Which occupied and virtual blocks of T1 and T2 matter: three C–H σ bonds and one C–O σ bond of allyl alcohol

Allyl alcohol (C₃H₆O, SMILES C=CCO, with its heavy atoms numbered from the left). Bond lengths in Å: C3–O 1.40; C2–H7 1.08; C3–H8, C3–H9 1.10. We keep 8 electrons in 8 localized RHF/cc-pVDZ orbitals, and freeze the other 24. Filled in the mean field: 1 = σ(C3–O), 2 = σ(C2–H7), 3 = σ(C3–H8), 4 = σ(C3–H9). Empty: 5 = σ*(C3–O), 6 = σ*(C3–H8), 7 = σ*(C3–H9), 8 = σ*(C2–H7).

H = Σ h_pq E_pq + ½ Σ (pq|rs)(E_pq E_rs − δ_qr E_ps), where E_pq = a_p†a_q + b_p†b_q, and a and b annihilate up and down electrons. Our bounds are for this finite model, defined by these rounded integrals, with h_pq = h_qp, (pq|rs) = (qp|rs) = (rs|pq) and all others zero. Repulsion integrals under 15 were replaced by their mean field. All energies are in millihartree.
h11 = −3739, h22 = −2780, h33 = −3437, h44 = −3441, h55 = −2807, h66 = −2603, h77 = −2589, h88 = −1859, h12 = 35, h13 = −94, h14 = −137, h15 = −297, h16 = −47, h17 = −47, h18 = −23, h23 = −19, h24 = −11, h25 = 9, h28 = −163, h34 = −144, h35 = −74, h36 = −397, h37 = −57, h45 = −72, h46 = −56, h47 = −398, h56 = 14, h57 = −1, h58 = 59, h67 = 39, h68 = −39, h78 = −25
(11|11) = 824, (11|22) = 208, (11|33) = 388, (11|44) = 394, (11|55) = 696, (11|66) = 404, (11|77) = 403, (11|88) = 213, (22|22) = 701, (22|33) = 246, (22|44) = 241, (22|55) = 233, (22|66) = 241, (22|77) = 237, (22|88) = 645, (33|33) = 698, (33|44) = 408, (33|55) = 437, (33|66) = 631, (33|77) = 417, (33|88) = 241, (44|44) = 698, (44|55) = 442, (44|66) = 419, (44|77) = 633, (44|88) = 238, (55|55) = 668, (55|66) = 454, (55|77) = 453, (55|88) = 235, (66|66) = 624, (66|77) = 429, (66|88) = 238, (77|77) = 628, (77|88) = 235, (88|88) = 647
(15|15) = 178, (28|28) = 154, (34|34) = 17, (35|35) = 24, (36|36) = 153, (37|37) = 20, (45|45) = 24, (46|46) = 20, (47|47) = 153, (56|56) = 27, (57|57) = 26, (67|67) = 22
(11|14) = 16, (11|15) = −95, (11|18) = 23, (11|25) = −20, (11|28) = 31, (11|35) = 37, (11|36) = 90, (11|45) = 36, (11|47) = 88, (11|56) = 17, (11|57) = 18, (11|67) = −23, (22|15) = 31, (22|25) = 32, (22|36) = 21, (22|47) = 23, (33|15) = 83, (33|16) = 24, (33|28) = 24, (33|34) = 20, (33|46) = 28, (33|47) = 96, (33|57) = −23, (44|14) = 15, (44|15) = 82, (44|17) = 23, (44|28) = 26, (44|34) = 21, (44|36) = 96, (44|37) = 29, (44|56) = −26, (44|57) = 18, (55|15) = −21, (55|18) = 17, (55|25) = −20, (55|28) = 34, (55|35) = 23, (55|36) = 111, (55|45) = 23, (55|47) = 109, (55|67) = −18, (66|15) = 86, (66|16) = 17, (66|28) = 26, (66|46) = 20, (66|47) = 103, (66|57) = −16, (77|15) = 87, (77|17) = 17, (77|28) = 27, (77|36) = 103, (77|37) = 20, (77|56) = −19, (88|15) = 29, (88|25) = 28, (88|36) = 23, (88|47) = 25
(15|36) = 36, (15|47) = 37, (16|56) = 16, (17|57) = 16, (34|37) = 16, (34|46) = 16, (34|67) = 15, (35|56) = 21, (36|47) = 43, (37|67) = 18, (45|57) = 21, (46|67) = 18

We want the energy E of the lowest singlet to within 0.3, using only some blocks of the three-index conditions. A block takes each factor from one class of the mean field's orbitals: occupied (o), {1,2,3,4}; virtual (v), {5,6,7,8}. The variational 2-RDM (two-electron reduced density matrix) lower bound, or bootstrap, is a semidefinite program. Its unknowns are the one- and two-body moments (expectation values), and it minimizes ⟨H⟩ under conditions that the true state meets. The moments that it finds, the minimizer, need not be those of any state. They can be taken real, and averaged over spin rotations. We start with the sum rules ⟨N⟩ = 8, ⟨E_pq N⟩ = 8⟨E_pq⟩ and ⟨S²⟩ = 0, and with ⟨O†O⟩ ≥ 0 for every O that removes two electrons (the P condition), adds two (Q) or moves one (G). At each step we try further conditions, shortlist them, and from that list keep the cheapest that meets the target, or else the cheapest that gains at least half as much as the best. A new block can be a matrix of its own, or share one with other blocks, which adds the entries between them. If it joins the last matrix that we kept, we count only the rise in cost.

For orbital 1, say, α1 = a1†a1, β1 = b1†b1, α1′ = 1 − α1, n1 = E11, m1 = 2 − n1, S1 is its spin, and d1 projects on double occupation. A configuration lists the number of electrons in each orbital. The upper bound comes from a trial state, here the lowest singlet eigenvector, at −16430.302. Its main configurations, with their weights rounded down, are 22220000 96.6%, 22020200 0.76%, 22200020 0.76%, 20220002 0.72%, 02222000 0.68%, 22110110 0.13%. Numbers are computed in floating point unless they are called proved. Proved bounds are rounded outwards. Unproved energies and gains can be off by 1 in their last digit, as we round them so that they add up. Working uses the printed numbers, an expectation value given without working uses the unrounded moments, and a 0 may be a small number rounded.

Step 1. P, Q and G give −16432.380, which leaves a gap of 2.078. We show a few of the moments, rounded, in units of 10⁻⁵. We mostly pick ones that differ a lot from the trial state's, or that a test below depends on.
moment | meaning | trial state | minimizer
d5 | σ*(C3–O) doubly occupied | 735 | 831
m1m2 | holes in σ(C3–O) times holes in σ(C2–H7) | 24 | 1737
m1n8 | holes in σ(C3–O) times electrons in σ*(C2–H7) | 26 | 1757
m3n6 | holes in σ(C3–H8) times electrons in σ*(C3–H8) | 3376 | 3647
S1·S5 | spin correlation of σ(C3–O) and σ*(C3–O) | −110 | −94
E53² | a pair from σ(C3–H8) to σ*(C3–O) | −1987 | −4370
E76² | a pair from σ*(C3–H8) to σ*(C3–H9) | 299 | 723
Against the trial state, the minimizer changes the terms of H that move no electrons by +3.23. Among the others, it saves most on moving a pair from σ(C3–H8) to σ*(C3–O) (−0.57), then a pair from σ(C3–H9) to σ*(C3–O) (−0.57), then a pair from σ(C3–O) to σ*(C3–O) (−0.51).
With K = n5 + n6 + n7 + n8 electrons excited, ⟨K(K − 1)⟩/⟨K⟩ would be 1 for double excitations alone. It is 1.05 in the trial state and 2.42 in the minimizer, whose excitations come in larger bunches.

To find the numbered tests, we scan thousands of simple three-index inequalities at the minimizer, and pick a few that it breaks, favouring short ones with a large estimated gain.

Erdahl's T1 condition is ⟨O†O + OO†⟩ ≥ 0 for any sum O of products of three annihilators. The three-body terms cancel.
(1) This tests the amplitude for moving a pair from σ*(C3–H8) to σ*(C3–H9) with the T1 operators u = a3a6b6 and v = a3a7b7, writing (u,v) for ⟨u†v + vu†⟩.
(u,u) = ⟨α3α6β6 + α3′α6′β6′⟩ = ⟨α3′ − α3′α6 − α3′β6 + α6β6⟩ = 979 − 954 − 870 + 856 = 11
(v,v) = ⟨α3α7β7 + α3′α7′β7′⟩ = ⟨α3′ − α3′α7 − α3′β7 + α7β7⟩ = 979 − 188 − 214 + 852 = 1429
(u,v) = ⟨a7†b7†b6a6⟩ = 361
For O = 5u − v, (O,O) = 25(11) + 1429 − 10(361) = −1906, which is impossible. The trial state gives 996.

T2 is like T1, but for products of a creator followed by two annihilators.
(2) This tests a diagonal element of T2 on σ(C3–O) and σ*(C3–O), with u = b5†a1a5.
(u,u) = ⟨α1α5β5′ + α1′α5′β5⟩ = ⟨α5 − α1′α5 + α1′β5 − α5β5⟩ = 879 − 840 + 777 − 831 = −15, which is impossible. The trial state gives 1.7.

A condition's cost is its number of Lagrange multipliers: one for an equation or inequality, and r(r + 1)/2 for each spin block with r rows, which makes 6304 for P, Q and G. Its least eigenvalue is that of its matrix at the current minimizer, in the moments' units, with a row for each distinct product of operators. Its gain is the rise in the bound when we add it and solve again.
condition | cost | least eigenvalue | gain
T1 on ooo | 220 | 97480 | 0.000
T1 on oov | 2380 | −229 | 0.769
T1 on ovv | 2380 | −194 | 0.782
T1 on vvv | 220 | 97683 | 0.000
T2 on o†oo | 2380 | −195 | 0.015
T2 on o†ov | 10336 | −224 | 0.816
T2 on o†vv | 2380 | 97516 | 0.000
T2 on v†oo | 2380 | 97459 | 0.000
T2 on v†ov | 10336 | −245 | 0.882
T2 on v†vv | 2380 | −126 | 0.026
We keep T1 on ovv, and the gap falls to 1.296.

Step 2.
moment | meaning | trial state | minimizer
d5 | σ*(C3–O) doubly occupied | 735 | 804
m1m2 | holes in σ(C3–O) times holes in σ(C2–H7) | 24 | 1717
m1n8 | holes in σ(C3–O) times electrons in σ*(C2–H7) | 26 | 1720
m2n5 | holes in σ(C2–H7) times electrons in σ*(C3–O) | 28 | 1727
E51² | a pair from σ(C3–O) to σ*(C3–O) | −16678 | −17022
⟨K(K − 1)⟩/⟨K⟩ is 1.93, against 1.05 in the trial state.

(3) This tests the amplitude for moving an electron from σ(C3–O) to σ*(C2–H7) with the T1 operators u = a1b1a5, v = a1a5b8 and w = b1a5a8.
(u,u) = ⟨α1β1α5 + α1′β1′α5′⟩ = ⟨α5 + α1′β1′ − α1′α5 − β1′α5⟩ = 869 + 747 − 838 − 769 = 9
(v,v) = ⟨α1α5β8 + α1′α5′β8′⟩ = ⟨α1′ − α1′α5 − α1′β8 + α5β8⟩ = 849 − 838 − 429 + 429 = 11
(w,w) = ⟨β1α5α8 + β1′α5′α8′⟩ = ⟨β1′ − β1′α5 − β1′α8 + α5α8⟩ = 849 − 769 − 429 + 429 = 80
(u,v) = ⟨b8†b1α1′ − b8†b1α5⟩ = 12 − (−24) = 36
(u,w) = ⟨−a8†a1β1′ + a8†a1α5⟩ = −12 + (−17) = −29
(v,w) = ⟨−a1†b8†b1a8⟩ = −2
For O = 6u − 5v + w, (O,O) = 36(9) + 25(11) + 80 − 60(36) + 12(−29) − 10(−2) = −1809, which is impossible. The trial state gives 1011.

(4) This tests the amplitude for moving an electron from σ(C3–O) to σ*(C3–O) with the T2 operators u = b5†a1a5 and v = b6†a5a6.
(u,u) = ⟨α1α5β5′ + α1′α5′β5⟩ = ⟨α5 − α1′α5 + α1′β5 − α5β5⟩ = 869 − 838 + 769 − 804 = −4, which is already impossible
(v,v) = ⟨α5α6β6′ + α5′α6′β6⟩ = ⟨β6 + α5α6 − α5β6 − α6β6⟩ = 949 + 137 − 133 − 841 = 112
(u,v) = ⟨a6†b5†b6a1⟩ = −32
For O = 5u + v, (O,O) = 25(−4) + 112 + 10(−32) = −308, which is impossible. The trial state gives 135.

From here on we list a block on its own only if its least eigenvalue is negative, and among the six lowest for single blocks. We try only a few shared matrices: up to five that add a block to the last matrix that we kept and, from step 3, up to two that pair new blocks of the other type, T1 or T2. Where there are more to choose from, we compare their least eigenvalues, and favour low ones. We solve with 12 conditions, and list 7.
condition | cost | least eigenvalue | gain
T1 on oov | 2380 | −47 | 0.114
T2 on o†oo | 2380 | −15 | 0.001
T2 on o†ov | 10336 | −45 | 0.215
T2 on v†ov | 10336 | −48 | 0.275
T1 on ovv and ooo in one matrix | 1596 | −115 | 0.448
T1 on ovv and oov in one matrix | 7052 | −183 | 0.507
T1 on ovv and vvv in one matrix | 1596 | −5.6 | 0.026
We keep T1 on ovv and ooo in one matrix, and the gap falls to 0.848.

Step 3.
moment | meaning | trial state | minimizer
m1m2 | holes in σ(C3–O) times holes in σ(C2–H7) | 24 | 1435
m1n8 | holes in σ(C3–O) times electrons in σ*(C2–H7) | 26 | 1444
m2n5 | holes in σ(C2–H7) times electrons in σ*(C3–O) | 28 | 1451
m4n7 | holes in σ(C3–H9) times electrons in σ*(C3–H9) | 3364 | 3505
E51² | a pair from σ(C3–O) to σ*(C3–O) | −16678 | −16845
⟨K(K − 1)⟩/⟨K⟩ is 1.82, against 1.05 in the trial state.

(5) This tests the amplitude for moving a pair from σ(C3–H8) to σ(C3–H9) with the T1 operators u = a4b4a7 and v = a3b3a7.
(u,u) = ⟨α4β4α7 + α4′β4′α7′⟩ = ⟨α7 + α4′β4′ − α4′α7 − β4′α7⟩ = 941 + 827 − 925 − 828 = 15
(v,v) = ⟨α3β3α7 + α3′β3′α7′⟩ = ⟨α7 + α3′β3′ − α3′α7 − β3′α7⟩ = 941 + 830 − 108 − 127 = 1536
(u,v) = ⟨a4†b4†b3a3⟩ = 202
For O = 8u − v, (O,O) = 64(15) + 1536 − 16(202) = −736, which is impossible. The trial state gives 758.

(6) This tests the amplitude for moving an electron from σ(C2–H7) to σ*(C3–O) with the T2 operators u = b2†a1a5 and v = b5†a1a5.
(u,u) = ⟨α1β2′α5 + α1′β2α5′⟩ = ⟨α1′ − α1′β2′ − α1′α5 + β2′α5⟩ = 824 − 360 − 814 + 362 = 12
(v,v) = ⟨α1α5β5′ + α1′α5′β5⟩ = ⟨α5 − α1′α5 + α1′β5 − α5β5⟩ = 848 − 814 + 740 − 775 = −1, which is already impossible
(u,v) = ⟨b5†b2α1′ − b5†b2α5⟩ = −21 − 37 = −58
For O = u + v, (O,O) = 12 + (−1) + 2(−58) = −105, which is impossible. The trial state gives 7.5.

We solve with 12 conditions, and list 8.
condition | cost | least eigenvalue | gain
T1 on oov | 2380 | −41 | 0.111
T2 on o†oo | 2380 | −24 | 0.003
T2 on o†ov | 10336 | −33 | 0.100
T2 on v†ov | 10336 | −55 | 0.181
T1 on ovv, ooo and oov in one matrix | 8428 | −210 | 0.427
T1 on ovv, ooo and vvv in one matrix | 2012 | −4.5 | 0.021
T2 on o†vv and v†ov in one matrix | 22444 | −268 | 0.262
T2 on o†ov and v†oo in one matrix | 22444 | −145 | 0.219
We keep T1 on ovv, ooo and oov in one matrix, and the gap falls to 0.421.

Step 4.
moment | meaning | trial state | minimizer
d6 | σ*(C3–H8) doubly occupied | 805 | 823
m1m2 | holes in σ(C3–O) times holes in σ(C2–H7) | 24 | 1326
n5n8 | electrons in σ*(C3–O) times electrons in σ*(C2–H7) | 26 | 1327
E34E76 | electrons from σ(C3–H9) to σ(C3–H8) and from σ*(C3–H8) to σ*(C3–H9) | −827 | −990
E73E64 | electrons from σ(C3–H8) to σ*(C3–H9) and from σ(C3–H9) to σ*(C3–H8) | 3022 | 2425
Against the trial state, the minimizer changes the terms of H that move no electrons by +0.97. Among the others, it saves most on moving two electrons from σ(C3–H8) and σ(C3–H9) to σ*(C3–H8) and σ*(C3–H9) (−0.23), then a pair from σ(C3–H8) to σ*(C3–H8) (−0.17), then a pair from σ(C3–H9) to σ*(C3–H9) (−0.16).
⟨K(K − 1)⟩/⟨K⟩ is 1.60, against 1.05 in the trial state.

(7) This tests the amplitude for moving two electrons from σ(C3–H9) and σ*(C3–H8) to σ(C3–H8) and σ*(C3–H9) with the T2 operators u = b6†a3a6, v = b7†a3a7 and w = b7†a4a6.
(u,u) = ⟨α3α6β6′ + α3′α6′β6⟩ = ⟨α6 − α3′α6 + α3′β6 − α6β6⟩ = 0
(v,v) = ⟨α3α7β7′ + α3′α7′β7⟩ = ⟨α7 − α3′α7 + α3′β7 − α7β7⟩ = 122
(w,w) = ⟨α4α6β7′ + α4′α6′β7⟩ = ⟨α6 − α4′α6 + α4′β7 − α6β7⟩ = 1582
(u,v) = ⟨−a6†b7†b6a7⟩ = −17
(u,w) = ⟨−a3†b7†b6a4⟩ = 82
(v,w) = ⟨a3†a7†a6a4⟩ = −413
For O = 12u − 2v − w, (O,O) = 144(0) + 4(122) + 1582 − 48(−17) − 24(82) + 4(−413) = −734, which is impossible. The trial state gives 336.

We solve with 10 conditions, and list 5.
condition | cost | least eigenvalue | gain
T2 on o†ov | 10336 | −6.3 | 0.003
T2 on v†ov | 10336 | −16 | 0.044
T1 on ovv, ooo, oov and vvv in one matrix | 3388 | −13 | 0.087
T2 on o†vv and v†ov in one matrix | 22444 | −234 | 0.081
T2 on v†oo and v†vv in one matrix | 9432 | −125 | 0.019
The last addition has cut the gain of T2 on o†ov from 0.100 to 0.003. We keep T1 on ovv, ooo, oov and vvv in one matrix, and the gap falls to 0.334.

Step 5.
moment | meaning | trial state | minimizer
d7 | σ*(C3–H9) doubly occupied | 802 | 813
m1m2 | holes in σ(C3–O) times holes in σ(C2–H7) | 24 | 1200
m1n8 | holes in σ(C3–O) times electrons in σ*(C2–H7) | 26 | 1202
E34E76 | electrons from σ(C3–H9) to σ(C3–H8) and from σ*(C3–H8) to σ*(C3–H9) | −827 | −949
E73E64 | electrons from σ(C3–H8) to σ*(C3–H9) and from σ(C3–H9) to σ*(C3–H8) | 3022 | 2630
⟨K(K − 1)⟩/⟨K⟩ is 1.48, against 1.05 in the trial state.

(8) This tests the amplitude for moving two electrons from σ(C3–H9) and σ*(C3–H8) to σ(C3–H8) and σ*(C3–H9) with the T2 operators u = b7†a4a7, v = b6†a4a6 and w = b6†a3a7.
(u,u) = ⟨α4α7β7′ + α4′α7′β7⟩ = ⟨α7 − α4′α7 + α4′β7 − α7β7⟩ = 2.1
(v,v) = ⟨α4α6β6′ + α4′α6′β6⟩ = ⟨α6 − α4′α6 + α4′β6 − α6β6⟩ = 120.8
(w,w) = ⟨α3β6′α7 + α3′β6α7′⟩ = ⟨α7 + α3′β6 − α3′α7 − β6α7⟩ = 1586.6
(u,v) = ⟨−a6†b7†b6a7⟩ = −15.3
(u,w) = ⟨−a3†b7†b6a4⟩ = 68.8
(v,w) = ⟨a3†a7†a6a4⟩ = −405.8
For O = 14u − 2v − w, (O,O) = 196(2.1) + 4(120.8) + 1586.6 − 56(−15.3) − 28(68.8) + 4(−405.8) ≈ −211, which is impossible. The trial state gives 300.

We solve with 8 conditions, and list 4.
condition | cost | least eigenvalue | gain
T2 on o†ov | 10336 | −2.5 | 0.001
T2 on v†ov | 10336 | −6.5 | 0.007
T2 on o†vv and v†ov in one matrix | 22444 | −196 | 0.032
T2 on v†oo and v†vv in one matrix | 9432 | −104 | 0.017
We keep T2 on v†oo and v†vv in one matrix, and the gap falls to 0.317.

Step 6.
moment | meaning | trial state | minimizer
d5 | σ*(C3–O) doubly occupied | 735 | 745
m1m2 | holes in σ(C3–O) times holes in σ(C2–H7) | 24 | 266
m1n8 | holes in σ(C3–O) times electrons in σ*(C2–H7) | 26 | 266
E85 | an electron from σ*(C3–O) to σ*(C2–H7) | −86 | −101
E73E64 | electrons from σ(C3–H8) to σ*(C3–H9) and from σ(C3–H9) to σ*(C3–H8) | 3022 | 2622

(9) This tests the amplitude for moving an electron from σ*(C3–O) to σ*(C2–H7) with the T2 operators u = b8†a5a8, v = b5†a5a8 and w = b1†a1a8.
(u,u) = ⟨α5α8β8′ + α5′α8′β8⟩ = ⟨β8 + α5α8 − α5β8 − α8β8⟩ = 1
(v,v) = ⟨α5β5′α8 + α5′β5α8′⟩ = ⟨β5 − α5β5 + α5α8 − β5α8⟩ = 75
(w,w) = ⟨α1β1′α8 + α1′β1α8′⟩ = ⟨α1′ − α1′β1′ − α1′α8 + β1′α8⟩ = 87.8
(u,v) = ⟨b8†b5 − b8†b5α5 − b8†b5α8⟩ = −7.4
(u,w) = ⟨−a1†b8†b1a5⟩ = 1.2
(v,w) = ⟨−a1†b5†b1a5⟩ = −75.3
For O = 11u + 5v + 4w, (O,O) = 121(1) + 25(75) + 16(87.8) + 110(−7.4) + 88(1.2) + 40(−75.3) ≈ −320, which is impossible. The trial state gives 297.

We solve with 8 conditions, and list 6.
condition | cost | least eigenvalue | gain
T2 on o†ov | 10336 | −1.9 | 0.001
T2 on v†ov | 10336 | −6.1 | 0.008
T2 on v†oo, v†vv and o†oo in one matrix | 11724 | −0.08 | 0.000
T2 on v†oo, v†vv and o†ov in one matrix | 29792 | −15 | 0.107
T2 on v†oo, v†vv and o†vv in one matrix | 11724 | −0.10 | 0.000
T2 on v†oo, v†vv and v†ov in one matrix | 29792 | −7.3 | 0.021
We keep T2 on v†oo, v†vv and o†ov in one matrix, and the gap falls to 0.210.

T2′ extends T2 by letting each of its two squares add its own single annihilators, on any of the same orbitals, to O.
These six additions cost 55016, and meet the target. Leaving out each matrix in turn would lose 0.164 and 0.124. For comparison, P, Q and G would leave 0.334 with all of T1 at a cost of 15792, or 0.026 with all of T2′ at a cost of 164856.

For the conditions that we kept, the Lagrange multipliers write H as a constant plus terms with nonnegative expectation values (a sum-of-squares certificate, too long to print). Rounding them and the trial state, checking in exact arithmetic and rounding the result outwards proves −16430.513 ≤ E ≤ −16430.302.
Evaluating the certificate in the trial state shows where the remaining gap is, rounded so as to add up: 0.001 in P, 0.007 in Q, 0.132 in G, 0.040 in T1 on ovv, ooo, oov and vvv in one matrix and 0.030 in T2 on v†oo, v†vv and o†ov in one matrix.